Random springs in a harmonic Shastry–Sutherland lattice: the zero-point energy

Atoms of mass 1 on the infinite Shastry–Sutherland lattice (a square lattice with orthogonal diagonals in every second square) have one displacement x each. A site has 4 square bonds and 1 diagonal bond. A bond costs ½K(x_i − x_j)², with K = 1 (square) and 1 (diagonal), and each site has a tether ½x². Independently, with probability 1/2, each bond has its stiffness multiplied by 1/9.
Bound the quantum ground-state energy per atom, e, with ħ = 1.

Bounds and ranges, including those in percent, are rounded outwards (lower ends down, upper ends up). Gaps and other percentages come from the printed bounds.

Let ξ = 1 or 1/9 be the factor on a bond's stiffness, so that ξ_k = ⟨ξᵏ⟩ = 5/9, 41/81, 365/729, 3281/6561. With D the force-constant matrix in mass-weighted coordinates, e = ½ tr √D per atom. This is 1.197782 to 1.197783 if every ξ = 1, and 0.621496 to 0.621497 if every ξ = 1/9. It is jointly concave in the ξ's and, as a trace norm, jointly convex in their square roots. By Jensen's inequality, the uniform crystal with ξ = 5/9 gives e ≤ 0.9561, and that with ξ = 4/9 = ⟨√ξ⟩² gives e ≥ 0.8849. Raising one ξ lowers D^(−1/2), and with it the slope of e in any other, so e is also concave in the probability. Two pure domains thus give e ≥ 1/2 × 1.197782 + 1/2 × 0.621496 ≥ 0.9096.

At most μ₀ = 1 mode per atom can have ω > 0. The moments μ_k = tr Dᵏ per atom are sums over closed walks on the springs. Staying on one has the weight K(1/m_i + 1/m_j), and stepping to another at the same atom ±K/m (a tether is a spring with one end fixed). Using one bond j times brings a factor ξ_j:
μ₁ = 1 + 5ξ₁ = 34/9
μ₂ = 1 + 10ξ₁ + 10ξ₂ + 20ξ₁² = 1441/81
μ₃ = 1 + 15ξ₁ + 30ξ₂ + 60ξ₁² + 20ξ₃ + 120ξ₁ξ₂ + 54ξ₁³ = 70024/729
μ₄ = 1 + 20ξ₁ + 60ξ₂ + 120ξ₁² + 80ξ₃ + 480ξ₁ξ₂ + 216ξ₁³ + 40ξ₄ + 320ξ₁ξ₃ + 180ξ₂² + 712ξ₁²ξ₂ + 56ξ₁⁴ = 3695741/6561

Now 2e sums ω over the modes, and μ_k sums ω²ᵏ. By Hölder's inequality, e ≤ ½√(μ₀μ₁) ≤ 0.9719 and e ≥ ½√(μ₁³/μ₂) ≥ 0.8704. Polynomials that are nonnegative for ω ≥ 0 and have no odd power beyond ω, summed over the modes, do better:
(ω − 1.5)²(ω − 2.5)²(ω² + 8ω + 19.75) = ω⁶ − 20.75ω⁴ + 238.1875ω² − 480ω + 277.734375 ≥ 0, so 960e ≤ 277.734375μ₀ + 238.1875μ₁ − 20.75μ₂ + μ₃, or e ≤ 0.9422.
ω(ω − 1.5)²(ω − 2.5)²(316ω³ + 2528ω² + 7201ω + 7680) = 316ω⁸ − 5597ω⁶ + 36387.25ω⁴ − 129135.9375ω² + 108000ω ≥ 0, so 216000e ≥ 129135.9375μ₁ − 36387.25μ₂ + 5597μ₃ − 316μ₄, or e ≥ 0.9265.

Such polynomials with n double roots need the moments up to μ_2n, and the best roots are Gauss nodes. The moments are exact, from an expansion in the fluctuations of ξ with the listed number of terms.
n | μ_2n/μ_(2n−1) | terms | e ≥ | e ≤ | gap/upper bound | seconds from n − 1 to n
2 | 5.86 | 153 | 0.9286 | 0.9421 | 1.4% | 0.003
3 | 6.42 | 1341 | 0.93784 | 0.94021 | 0.25% | 0.009
4 | 6.74 | 11108 | 0.93951 | 0.93999 | 0.051% | 0.05
5 | 6.96 | 89245 | 0.939855 | 0.939953 | 0.010% | 0.5
6 | 7.12 | 703052 | 0.939926 | 0.939948 | 0.0023% | 5
In all, 0.939926 ≤ e ≤ 0.939948.

The random mixture lies 3.329% to 3.332% above two pure domains. At other probabilities, with n = 5:
probability | μ₁ | μ₂ | e ≥ | e ≤ | excess over domains
0.1 | 50/9 | 4823/135 | 1.150015 | 1.150112 | 0.864% to 0.874%
0.25 | 44/9 | 767/27 | 1.075102 | 1.075203 | 2.030% to 2.040%
0.75 | 8/3 | 247/27 | 0.789374 | 0.789447 | 3.109% to 3.120%
0.9 | 2 | 221/45 | 0.690841 | 0.690870 | 1.725% to 1.730%